Second-order bounds on the occupation of 5σ in triplet LiN

LiN has a bond of 1.86 Å, with z pointing from Li to N. Ĥ is the Coulomb Hamiltonian of 6 electrons (4 more are frozen) in 10 orbitals: 3σ² 4σ² 1π² of Hartree–Fock (ROHF) in cc-pVTZ, and the 6 virtual combinations with the largest summed exchange integrals with them. Its rounded integrals define a finite-basis problem, not the continuum one. Energies are in Eh, with totals counted from E(ROHF) = −61.829 Eh. The spin-averaged Fock levels are 3σ −0.826 (88% on N), 4σ −0.305 (96% on N), 1π −0.061 (95% on N), 5σ 2.921, 2π 3.136, 6σ 3.235 and 1δ 3.291. Percentages are uncertified weights of orbitals on atoms and, below, of vectors in excitations i → a of the ROHF determinant (only the largest are listed).

ψ is the lowest of 1746 ³A₂ states (in C₂v), and A is the occupation of 5σ, the number of electrons in that orbital. Operators are projected on these states. Enclose ⟨A⟩ in ψ with a width quadratic in the error of the trial states φ: configuration interaction truncated by excitation rank. A sharp floor under the second level may be used. Bounds are rounded outwards. Widths are taken from the printed bounds; other table entries, intermediate steps and diagnostics use unrounded values.

As exceptions, shares of the width and ratios quoted in the text come from the printed numbers. The bound s on the sine of φ's angle to ψ is rounded up.

The one-electron matrix of A has the rounded eigenvalues 0 (×9), 1. Filling the unrounded ones from either end with 4 up spins and 2 down spins gives A₋ = 0 ≤ A ≤ A₊ = 2. The second ³A₂ level (95% 4σ → 5σ), rounded down, is β = 2.583. A verified Cholesky factorization of Ĥ − β plus a rank-one term proves that only ψ lies below it (this step needs the whole matrix, and is not timed below). Let E and a be the means in φ, r = (Ĥ − E)φ, σ = ‖r‖ and f = (A − a)φ. By Temple and Eckart, the sine of φ's angle to ψ is at most s = σ/√(σ² + (β − E)²).

For x ⊥ φ, subtracting [Ĥ, |x⟩⟨φ| − |φ⟩⟨x|] from A leaves ⟨A⟩ unchanged since ψ is an eigenstate (the hypervirial theorem). In φ, the mean becomes a′ = a − 2⟨r, x⟩ and the spread ρ = ‖f − Kx‖, where K is Ĥ − E projected off φ. Splitting ψ along and across φ then puts ⟨A⟩ between a′ ∓ 2sρ + s²(A∓ − a′ ∓ 2σ‖x‖), and solving Kx ≈ f removes the term linear in s.

CISDT has E = −0.0471 and σ = 0.03013, so s = 0.03013/√(0.03013² + 2.6301²) ≈ 0.0115. It has a = 0.001832, ‖f‖ = 0.05097 and ⟨r, f⟩ = 0. On f, K has mean 5.4324 and root mean square 5.6094, so the best multiple is x = (5.4324/5.6094²) f = 0.173 f, with ρ = 0.05097×√(1 − (5.4324/5.6094)²) ≈ 0.0127. With x minimizing ρ among m vectors f, Kf, …:
m | ms | ρ | ‖x‖ | a′ | 2sρ | lower | upper
0 | – | 0.0510 | 0 | 0.001832 | 0.00117 | 0.0006 | 0.0033
1 | 6 | 0.0127 | 0.00880 | 0.001832 | 0.000291 | 0.00154 | 0.00239
2 | 10 | 0.00566 | 0.0102 | 0.001848 | 0.000130 | 0.00171 | 0.00224
4 | 17 | 0.000528 | 0.0108 | 0.001838 | 1.21×10⁻⁵ | 0.00182 | 0.00212
8 | 25 | 1.85×10⁻⁵ | 0.0108 | 0.001838 | 4.23×10⁻⁷ | 0.00183 | 0.00211

At m = 4 the bounds are 0.001838 − 1.21×10⁻⁵ − 0.000131×(0.002 + 0.00065) and 0.001838 + 1.21×10⁻⁵ + 0.000131×(1.998 + 0.00065). The two terms in ρ are then 8.1% of the width, against 87% at m = 0. The last x is 55% 3σ → 5σ, 24% 3σ² → 5σ² and 10% 4σ² → 5σ², and its largest contributions to a′ − a are 1.2×10⁻⁶ (3σ² 4σ² → 5σ² 2π²), 1.0×10⁻⁶ (3σ² 4σ 1π → 5σ² 2π 1δ) and 8.9×10⁻⁷ (3σ² 4σ² → 5σ² 6σ²).

Diagonalization gives 0.0018412, from which these errors are counted. Each row uses the first m within 15% of its best width, and the last column divides its width by 0.00184, the distance from ROHF's 0 to the uncertified true 0.00184 (A₋ or A₊ marks a bound no better than that):
φ | dimension | σ | s | error of a | of the last a′ | width at m = 0 | m used | lower | upper | relative width
ROHF | 1 | 0.497 | 0.190 | −0.0018 | −0.0018 | 0.072 | 0 | A₋ | 0.072 | 39
CIS | 21 | 0.457 | 0.174 | −0.0011 | −0.0012 | 0.071 | 1 | A₋ | 0.063 | 34
CISD | 162 | 0.0564 | 0.0215 | −3.8×10⁻⁵ | −1.3×10⁻⁵ | 0.0049 | 4 | 0.00180 | 0.00278 | 0.53
CISDT | 654 | 0.0301 | 0.0115 | −9.6×10⁻⁶ | −3.5×10⁻⁶ | 0.0027 | 4 | 0.00182 | 0.00212 | 0.16
CISDTQ | 1350 | 0.00196 | 0.000745 | −5.2×10⁻⁸ | −1.1×10⁻⁸ | 0.00016 | 8 | 0.0018411 | 0.0018424 | 0.00071

For ROHF the commutator gains less than 15%. From CIS to CISDTQ, s falls 230-fold, the plain width 440-fold and the corrected one 48000-fold. The largest changes of occupation from ROHF are 3σ −0.008, 4σ −0.006, 2π +0.005, 6σ +0.002 and 1δ +0.005 (uncertified).

Changing Li–N from 1.86 Å, with new orbitals, CISDTQ gives:
Li–N | ROHF | range | s | m | ρ | a′ | lower | upper
1.60 Å | 0 | [0, 2] | 0.00071 | 8 | 1.0×10⁻⁵ | 0.0011513 | 0.0011512 | 0.0011523
2.20 Å | 0 | [0, 2] | 0.00083 | 8 | 2.4×10⁻⁵ | 0.0027573 | 0.0027572 | 0.0027588
2.50 Å | 0 | [0, 2] | 0.00099 | 8 | 4.3×10⁻⁵ | 0.0036624 | 0.0036623 | 0.0036645
3.00 Å | 0 | [0, 2] | 0.0020 | 16 | 2.4×10⁻⁶ | 0.0067686 | 0.0067685 | 0.0067760

So ⟨A⟩ rises at each step from 1.60 Å to 3.00 Å.